Density-matrix conditions for a seven-site cluster with 13 bonds in the Hubbard model

The seven sites have one orbital each, and the 13 bonds are 1–2–3–4–5–6, 1–4, 1–5, 1–6, 1–7, 2–5, 3–5, 4–7 and 5–7. The Hamiltonian is H = −t Σ hᵢⱼ + U Σ nᵢ↑nᵢ↓, where hᵢⱼ = Σσ (c†ᵢσ cⱼσ + h.c.) hops along a bond. Here t = −1 and U = 3, so energies are in units of |t|.

We bound E₀, the lowest energy of this finite lattice model with five electrons and any spin, by minimizing ⟨H⟩ under conditions that every two-electron density matrix obeys. The dual solutions are verified in interval arithmetic.

Bounds are rounded outwards (lower ones down, upper ones up). Gaps, gains and their percentages come from the printed numbers.

The one-electron levels are −2.219, −1.737, −1, −0.333, 0.503, 0.772 and 4.013, so five free electrons leave an open shell, with one in the orbital at −1. The best determinant found gives E₀ ≤ −6.492 and a Lanczos vector of spin 1/2 over 735 determinants gives E₀ ≤ −6.993, a correlation energy of 0.501.

Averaged over spin rotations, the one- and two-electron density matrices have 665 distinct entries, which fix ⟨H⟩ and are tied by ⟨Σnᵢ⟩ = 5 and ⟨c†c(Σnᵢ − 5)⟩ = 0. Condition D asks for ⟨A†A⟩ ≥ 0 for every combination A of products cc, which gives blocks of 28 singlet and 21 triplet pairs. Alone, it lets all 10 electron pairs take the ground state of two electrons with the one-body terms divided by 4. That energy is at least −0.9825 for a singlet and −0.9889 for a triplet, so E₀ ≥ 10×(−0.9889) = −9.8890. This puts 2.50 electrons in one orbital.

Q does the same for c†c†, and G for c†c less a constant, with 49 charge and 49 spin operators. T1 and T2 ask for ⟨A†A + AA†⟩ ≥ 0 with A made of ccc or of c†cc, in which three-electron terms cancel; T2 has 343 spin-½ and 147 spin-3/2 operators.

conditions | largest block | seconds | E₀ ≥ | gap/correlation energy
DQ | 28 | 0.3 | −7.709 | 143%
DG | 49 | 0.4 | −7.220 | 45%
DQG | 49 | 0.6 | −7.198 | 41%
DQG + T1 | 112 | 1.5 | −7.122 | 26%
DQG + T2 terms within a bond | 85 | 0.9 | −7.198 | 41%
DQG + T2 terms on any two sites | 133 | 1.5 | −7.174 | 36%
DQG + T1 + T2 | 343 | 17 | −7.044 | 10%
DQG at Sᶻ = ½, without the spin average | 97 | 6.7 | −7.109 | 23%

The optima found violate the missing conditions by these lowest eigenvalues, for A with a unit vector of coefficients over distinct products of spin orbitals.

optimum | Q (singlet, triplet) | G (charge, spin) | T1 (spin ½, 3/2) | T2 (spin ½, 3/2)
D | −1.5, −0.25 | −3.8, −0.42 | −1.5, −0.25 | −3.8, −0.42
DQ | imposed | −0.11, −0.18 | −0.079, −0.052 | −0.20, −0.22
DG | −0.055, ≥ 0 | imposed | −0.067, −0.017 | −0.11, −0.031
DQG | imposed | imposed | −0.025, −0.013 | −0.047, −0.029
DQG + T1 | imposed | imposed | imposed | −0.016, −0.015

A most violated T2 operator at the DQG optimum has 1%, 62% and 37% of its weight on one, two and three sites. Of the 0.154 that T1 and T2 gain together, T1 alone brings 49% and T2 within bonds 0%. Taking one block out of DQG lowers its unrounded bound by 0.321 for D's singlets, 0.173 for G's spin block, 0.038 for G's charge block, 0.029 for D's triplets and 0.023 for Q's singlets, and by under 0.001 for Q's triplets. Some of the uncertified optimal moments compare with the trial state's as follows.

moment | DQ | DQG | all five | trial state
⟨n₁⟩ | 0.744 | 0.768 | 0.774 | 0.776
⟨n₂⟩ | 0.588 | 0.580 | 0.577 | 0.568
⟨n₃⟩ | 0.736 | 0.730 | 0.725 | 0.728
⟨n₄⟩ | 0.742 | 0.733 | 0.726 | 0.726
⟨n₅⟩ | 0.860 | 0.881 | 0.901 | 0.907
⟨n₁↑n₁↓⟩ | 0.027 | 0.053 | 0.067 | 0.073
⟨n₂↑n₂↓⟩ | 0.008 | 0.022 | 0.029 | 0.032
⟨n₃↑n₃↓⟩ | 0.027 | 0.053 | 0.061 | 0.066
⟨n₄↑n₄↓⟩ | 0.021 | 0.040 | 0.048 | 0.052
⟨n₅↑n₅↓⟩ | 0.054 | 0.086 | 0.103 | 0.110
⟨h₁₂⟩ | −1.020 | −0.959 | −0.955 | −0.964
⟨h₁₄⟩ | −0.405 | −0.416 | −0.385 | −0.364
⟨h₁₅⟩ | −0.084 | −0.151 | −0.185 | −0.194
⟨h₁₆⟩ | −0.611 | −0.654 | −0.650 | −0.649
⟨h₁₇⟩ | −0.617 | −0.602 | −0.631 | −0.651
⟨S₁·S₂⟩ | −0.249 | −0.165 | −0.156 | −0.154
⟨S₁·S₄⟩ | 0.008 | −0.0001 | 0.023 | 0.034
⟨S₁·S₅⟩ | 0.036 | 0.052 | 0.059 | 0.064
⟨S₁·S₆⟩ | −0.086 | −0.078 | −0.068 | −0.067
natural occupation 2 | 1.903 | 1.846 | 1.832 | 1.843
natural occupation 3 | 0.909 | 0.930 | 0.974 | 0.995
natural occupation 4 | 0.097 | 0.182 | 0.165 | 0.146

As U varies, the first three rungs give these lower bounds.

U | best determinant | trial spin | E₀ ≤ | DQ | DG | DQG | last gap/correlation energy
−4 | −13.437 | 1/2 | −13.946 | −41.891 | −15.003 | −14.973 | 202%
1 | −8.021 | 1/2 | −8.094 | −8.261 | −8.134 | −8.127 | 45%
2 | −7.191 | 1/2 | −7.465 | −7.913 | −7.590 | −7.574 | 40%
4 | −5.990 | 1/2 | −6.642 | −7.579 | −6.971 | −6.944 | 46%
8 | −5.067 | 1/2 | −5.896 | −7.340 | −6.526 | −6.485 | 71%
16 | −4.784 | 1/2 | −5.418 | −7.198 | −6.289 | −6.237 | 129%